Ground-state bootstrap of a Kerr oscillator and one linear mode with one- and three-photon driving

Bosonic modes a and b have, with no cut-off on the number of quanta,
  H = a†²a² − a†a − (a†³ + a³) + 2b†b + 0.5(b† + b) + 0.25(a†b + b†a).
Bound its lowest eigenvalue E₀ on both sides.

Bounds, including derived ones, are rounded outwards (lower ones down, upper ones up). Widths and growth factors come from the printed numbers, and keep two significant digits.

Means are taken in a ground state, averaged over complex conjugation, so they are real. The equations of motion are
  [a, H] = 2a†a² − 3a†² − a + 0.25b
  [b, H] = 0.25a + 2b + 0.5
Stationarity, ⟨[O, H]⟩ = 0, gives
  O = a: 2⟨a†a²⟩ − 3⟨a²⟩ − ⟨a⟩ + 0.25⟨b⟩ = 0
  O = b: 0.25⟨a⟩ + 2⟨b⟩ + 0.5 = 0
  O = a²: 4⟨a†a³⟩ − 6⟨a†a²⟩ + 0.5⟨ab⟩ − 6⟨a⟩ = 0
  O = a†b: −2⟨a†b†a²⟩ + 3⟨a²b⟩ + 0.25⟨a†a⟩ + 3⟨b†a⟩ − 0.25⟨b†b⟩ + 0.5⟨a⟩ = 0
  O = ab: 2⟨a†a²b⟩ − 3⟨b†a²⟩ + 0.25⟨a²⟩ + ⟨ab⟩ + 0.25⟨b²⟩ + 0.5⟨a⟩ = 0
No operator lowers the ground energy, so ⟨O†[H, O]⟩ ≥ 0:
  O = a: −2⟨a†²a²⟩ + 3⟨a³⟩ + ⟨a†a⟩ − 0.25⟨b†a⟩ ≥ 0
  O = a†: 2⟨a†²a²⟩ − 3⟨a³⟩ + 3⟨a†a⟩ + 0.25⟨b†a⟩ − 1 ≥ 0
  O = b: −0.25⟨b†a⟩ − 2⟨b†b⟩ − 0.5⟨b⟩ ≥ 0
  O = b†: 0.25⟨b†a⟩ + 2⟨b†b⟩ + 0.5⟨b⟩ + 2 ≥ 0
  O = a†a: 9⟨a³⟩ − 0.25⟨b†a⟩ ≥ 0
  O = a†b: 2⟨a†²b†a²b⟩ − 3⟨b†a³b⟩ − 0.25⟨a†b†a²⟩ + ⟨a†b†ab⟩ + 0.25⟨b†²ab⟩ − 0.5⟨a†ab⟩ − 0.25⟨b†a⟩ − 3⟨b†b⟩ − 0.5⟨b⟩ ≥ 0

For a short certificate, H equals −8 + v†Gv, where the positive pivots of G's Gaussian elimination show that it is a sum of squares:
  v = (a², b, a†a, a, a†, 1), G = [0.639, 0, 0, −0.0287, −1, −0.043; 0, 2, 0, 0.25, 0, 0.5; 0, 0, 0.361, 0.0377, −0.009, −1.49; −0.0287, 0.25, 0.0377, 0.049, 0.043, −0.094; −1, 0, −0.009, 0.043, 1.57, 0.103; −0.043, 0.5, −1.49, −0.094, 0.103, 6.43], pivots ≈ 0.64, 2.0, 0.36, 0.013, 0.0048, 0.15
So E₀ ≥ −8.

By themselves, squares O†O with O above weight 2 add nothing, since their leading terms can't cancel. They count in the rows that impose both ⟨O†O⟩ ≥ 0 and ⟨O†[H, O]⟩ ≥ 0. The weights are 1 for a and 2 for b. The table has the least and greatest ⟨H⟩ that the constraints allow, for all O up to a weight, from exactly checked semidefinite duals. The width between them is relative to 0.502, the best upper bound's gain over the best coherent state, whose energy is about −4.858.

constraints | free moments | lower | upper | width | seconds
squares only | 16 | −7.747 | none | — | 0.02
both, weight 2 | 14 | −7.747 | −1.211 | 13 | 0.05
both, weight 3 | 33 | −6.085 | −2.369 | 7.4 | 0.1
both, weight 4 | 60 | −5.36052 | −4.968 | 0.78 | 0.7
both, weight 5 | 102 | −5.3599432 | −5.121 | 0.48 | 4
both, weight 6 | 154 | −5.359940940 | −5.3599386 | 4.7×10⁻⁶ | 30
both, weight 7 | 227 | −5.359940940 | −5.359940939 | 2.0×10⁻⁹ | 170

A trial state with 30 oscillator states a mode gives E₀ ≤ −5.359940924. With constraints left out at weight 5, each bound's distance from the opposite end of the best interval, [−5.359940940, −5.359940939], grows by the factor in brackets:

restriction | lower | upper
O above weight 2 only annihilates | −7.447 (×9.2×10⁵) | −2.493 (×12)
O above weight 2 has at most one creation operator | −5.3619 (×870) | −5.001 (×1.5)
no O above weight 2 mixes modes | −5.3640 (×1800) | −5.050 (×1.3)
⟨O†[H, O]⟩ ≥ 0 only to weight 4, stationarity kept | −5.359978 (×16) | −5.095 (×1.1)
⟨O†O⟩ only to weight 4 | −5.359974 (×15) | −5.099 (×1.1)

With ⟨H⟩ at most the trial state's energy, the constraints bound other means, beside uncertified values.

mean of | certified at weight 5 | an optimum with squares only
a†a | [3.04708, 3.04712] | 4.08
b†b | [0.19326, 0.19327] | 0.13
a†²a² | [10.37796, 10.37805] | 12.54
a† + a | [2.84360, 2.84375] | 0.16
a†² + a² | [5.07592, 5.07619] | 0.25
a†b + b†a | [−1.41887, −1.41882] | −1.03
a†b† + ab | [−1.29104, −1.29097] | −0.070
a†b†ab | [0.58764, 0.58766] | not fixed

The best coherent state, rounded to a = 1.8 and b = −0.5, gives E₀ ≤ −4.856. The ratio ⟨a†²a²⟩/⟨a†a⟩² is in [1.1177, 1.1178], so the quanta are bunched. The covariance of a†a and b†b is negative, in [−0.001277, −0.001218].